Proving Temple's hypothesis for ¹Σ⁺ and ³Σ⁺ in LiHeH₂⁵⁺ (line, R = 2.5 bohr)

Two electrons move in the continuum around fixed nuclei: Li, H(1), He and H(2) lie on a line in that order, with spacing R, where R = 2.5. In atomic units Ĥ = h₁ + h₂ + 1/r₁₂, with h = −∇²/2 − 3/r_Li − 1/r_H(1) − 2/r_He − 1/r_H(2). Energies omit the nuclear repulsion, 2·2/2.5 + 3/2.5 + 1/5 + 6/5 + 3/7.5 = 4.6. The point group is C∞v, of whose rotations about the z axis only multiples of 45° are used to sort the states. In each of the sectors ¹Σ⁺ (totally symmetric) and ³Σ⁺, the levels are E₀ ≤ E₁ ≤ …, with each multiplet counted once. How much repulsion must a bound on E₁ keep for Temple's inequality to bound E₀?

Bounds are rounded outwards (lower ones and ρ down, upper ones up). Gaps and widths come from the printed numbers, and the gaps are rounded up.

For a normalized ψ of K symmetrized correlated Gaussians, λ = ⟨Ĥ⟩ is an upper bound and r = (Ĥ − λ)ψ is the residual. If λ < ρ ≤ E₁, then (Ĥ − E₀)(Ĥ − ρ) ≥ 0, which gives Temple's E₀ ≥ λ − ‖r‖²/(ρ − λ). Even with half its kinetic energy, h is certified to stay above −12.8. So with T the electrons' kinetic energy and any s > 0, Ĥ + c ≥ (T + s)/2 for c = 25.6 + s/2. Dividing the product by Ĥ + c discounts the residual's short wavelengths, and gives the weighted bound E₀ ≥ λ − μ(ρ + c)/(ρ − λ) for a certified μ ≥ 2⟨r|(T + s)⁻¹|r⟩. Both norms are rounded up far enough to cover the rounding of λ.

The states of h below −1.45 are counted by the eigenvalues above 1 of its Birman–Schwinger kernel. Expanding that in 1540 Sturmians, with a bound on the rest, shows that eigenvalue number 14 is at most 0.972, so there are only 13: 7×σ + 3×π. Gaussian orbitals |i⟩ approximate those, and 8×σ + 3×π more, marked °, allow for correlation. Bounds on their residuals prove h ≥ Σ eᵢ|i⟩⟨i| − 1.45(1 − P), where P projects on all 27. These are the main ones used below, with their radius about the centre of charge, their mean inverse distance from each kind of centre (which shows where they sit) and their e:

orbital | √⟨r²⟩ | ⟨1/r_Li⟩ | ⟨1/r_H(1)⟩ | ⟨1/r_He⟩ | ⟨1/r_H(2)⟩ | e
1σ | 2.90 | 3.00 | 0.40 | 0.20 | 0.13 | −5.439
2σ | 2.27 | 0.20 | 0.41 | 1.98 | 0.40 | −3.408
3σ | 1.60 | 0.51 | 1.11 | 0.39 | 0.19 | −2.647
4σ | 2.8 | 0.51 | 0.56 | 0.45 | 0.38 | −2.029
5σ | 4.0 | 0.27 | 0.35 | 0.53 | 0.83 | −1.885
6σ | 4.0 | 0.78 | 0.30 | 0.18 | 0.12 | −1.871
8σ° | 3.2 | 0.33 | 0.56 | 0.66 | 0.73 | −1.278
9σ° | 2.8 | 0.82 | 0.48 | 0.66 | 0.31 | −1.164

Without repulsion a configuration has its bare energy, the sum of its e. A state with an electron outside P is only known to lie above −5.439 − 1.45 = −6.889, a ceiling on every bound from these orbitals. Bazley's projection restores part of the repulsion: by Cauchy–Schwarz, 1/r₁₂ is at least the operator that is (Q r₁₂ Q)⁻¹ on a set Q of configurations and 0 elsewhere, so that replacement lowers every level. A bound is set either by an eigenvalue of the matrix inside Q or by something left outside. Q starts from the lowest two configurations. Each later step adds the lowest one outside if that holds the bound down, and otherwise the one that gains most at that step. The first few give a certificate: with their bare energies D on a diagonal and a rounded matrix M ≥ Q r₁₂ Q, completing squares in D + M⁻¹ − x leaves as many negative ones as there are eigenvalues below x. That is done with the exact M⁻¹ and shown rounded, without terms under 0.0005, and rounding M and x can leave it a little below the table's row for the same configurations. The conclusions use each table's last row, and not these short certificates. Each table also shows how far below λ the two bounds on E₀ fall with that ρ, rounded up.

¹Σ⁺ has 15·16/2 (σ⊗σ) + 6·7/2 (π⊗π) = 141 configurations. With K = 128 (19 s), λ = −9.1541315, ‖r‖² = 0.441, s = 5, c = 28.1 and μ = 1.59×10⁻⁶.

added to Q | its bare energy | ρ set by | ρ | ρ − λ | Temple gap | weighted gap
nothing |  | 1σ 2σ | −8.847 | 0.3071315 | 1.44 | 0.0000997
(1σ)² | −5.439 − 5.439 = −10.878 | 1σ 2σ | −8.847 | 0.3071315 | 1.44 | 0.0000997
1σ 2σ | −5.439 − 3.408 = −8.847 | Q's matrix | −8.648 | 0.5061315 | 0.872 | 0.0000612
1σ 4σ | −5.439 − 2.029 = −7.468 | Q's matrix | −8.647 | 0.5071315 | 0.870 | 0.0000610
1σ 3σ | −5.439 − 2.647 = −8.086 | Q's matrix | −8.646 | 0.5081315 | 0.868 | 0.0000609
1σ 8σ° | −5.439 − 1.278 = −6.717 | Q's matrix | −8.646 | 0.5081315 | 0.868 | 0.0000609
2σ 4σ | −3.408 − 2.029 = −5.437 | Q's matrix | −8.646 | 0.5081315 | 0.868 | 0.0000609
all 141 |  | Q's matrix | −8.645 | 0.5091315 | 0.867 | 0.0000608

Dropping the repulsion already gives ρ > λ. For the first three, with x = −8.647:

rows of M | rows of M⁻¹, to four decimals | diagonal of D + M⁻¹ − x
0.731  −0.004  0.098 | 1.3731  −0.0013  −0.0379 | −0.8579
−0.004  5.005  −0.318 | −0.0013  0.2009  0.0180 | 0.0009
0.098  −0.318  3.561 | −0.0379  0.0180  0.2835 | 1.4625

The quadratic form is about 1.462(v₃ − 0.026v₁ + 0.012v₂)² − 0.859(v₁ + 0.001v₂)² + 0.0007v₂². Outside Q nothing is below 1σ 3σ at −8.086, so E₁ ≥ −8.647.

³Σ⁺ has 15·14/2 (σ⊗σ) + 6·5/2 (π⊗π) = 120 configurations. With K = 256 (60 s), λ = −8.6389195, ‖r‖² = 0.250, s = 10, c = 30.6 and μ = 8.51×10⁻⁷.

added to Q | its bare energy | ρ set by | ρ | ρ − λ | Temple gap | weighted gap
nothing |  | 1σ 3σ | −8.086 | 0.5529195 | 0.453 | 0.0000347
1σ 2σ | −5.439 − 3.408 = −8.847 | 1σ 3σ | −8.086 | 0.5529195 | 0.453 | 0.0000347
1σ 3σ | −5.439 − 2.647 = −8.086 | Q's matrix | −7.684 | 0.9549195 | 0.262 | 0.0000205
1σ 4σ | −5.439 − 2.029 = −7.468 | Q's matrix | −7.674 | 0.9649195 | 0.260 | 0.0000203
1σ 5σ | −5.439 − 1.885 = −7.324 | Q's matrix | −7.672 | 0.9669195 | 0.259 | 0.0000202
1σ 9σ° | −5.439 − 1.164 = −6.603 | Q's matrix | −7.671 | 0.9679195 | 0.259 | 0.0000202
3σ 6σ | −2.647 − 1.871 = −4.518 | Q's matrix | −7.669 | 0.9699195 | 0.258 | 0.0000202
all 120 |  | Q's matrix | −7.659 | 0.9799195 | 0.256 | 0.0000200

Dropping the repulsion already gives ρ > λ. For the first three, with x = −7.675:

rows of M | rows of M⁻¹, to four decimals | diagonal of D + M⁻¹ − x
5.01  −0.28  0.32 | 0.2015  0.0183  −0.0141 | −0.9705
−0.28  2.51  −0.74 | 0.0183  0.4257  0.0856 | 0.0147
0.32  −0.74  3.61 | −0.0141  0.0856  0.2958 | 0.5028

The quadratic form is about −0.970(v₁ − 0.019v₂ + 0.015v₃)² + 0.503(v₃ + 0.170v₂)² + 0.0006v₂². Outside Q nothing is below 1σ 5σ at −7.324, so E₁ ≥ −7.675, against the table's −7.674.

Below, E₀ is enclosed by λ and the smallest gap. Separate Ritz calculations bound E₁ from above. The width of E₀'s enclosure is given relative to the ionization energy (the ion's ground energy, from a separate trial function, less this level's upper bound: −5.435 + 9.154 = 3.719 for ¹Σ⁺, −5.435 + 8.638 = 3.203 for ³Σ⁺).

sector | leading configurations of E₀ → E₁ (uncertified) | E₀ | width | E₁ | E₁ − E₀
¹Σ⁺ | (1σ)² (96%) → 1σ 2σ (over 99%) | [−9.1541923, −9.1541315] | 0.0016% | [−8.645, −8.638] | [0.509, 0.517]
³Σ⁺ | 1σ 2σ (over 99%) → 1σ 3σ (95%) | [−8.6389395, −8.6389195] | 0.00062% | [−7.659, −7.649] | [0.979, 0.990]

The second Ritz value of ψ's Gaussians, −8.593 in ¹Σ⁺ and −7.647 in ³Σ⁺, is above E₁ and would be a false ρ. The lowest triplet is ³Σ⁺, as the same methods give ³Π ≥ −7.037 and at least −6.889 in every other sector.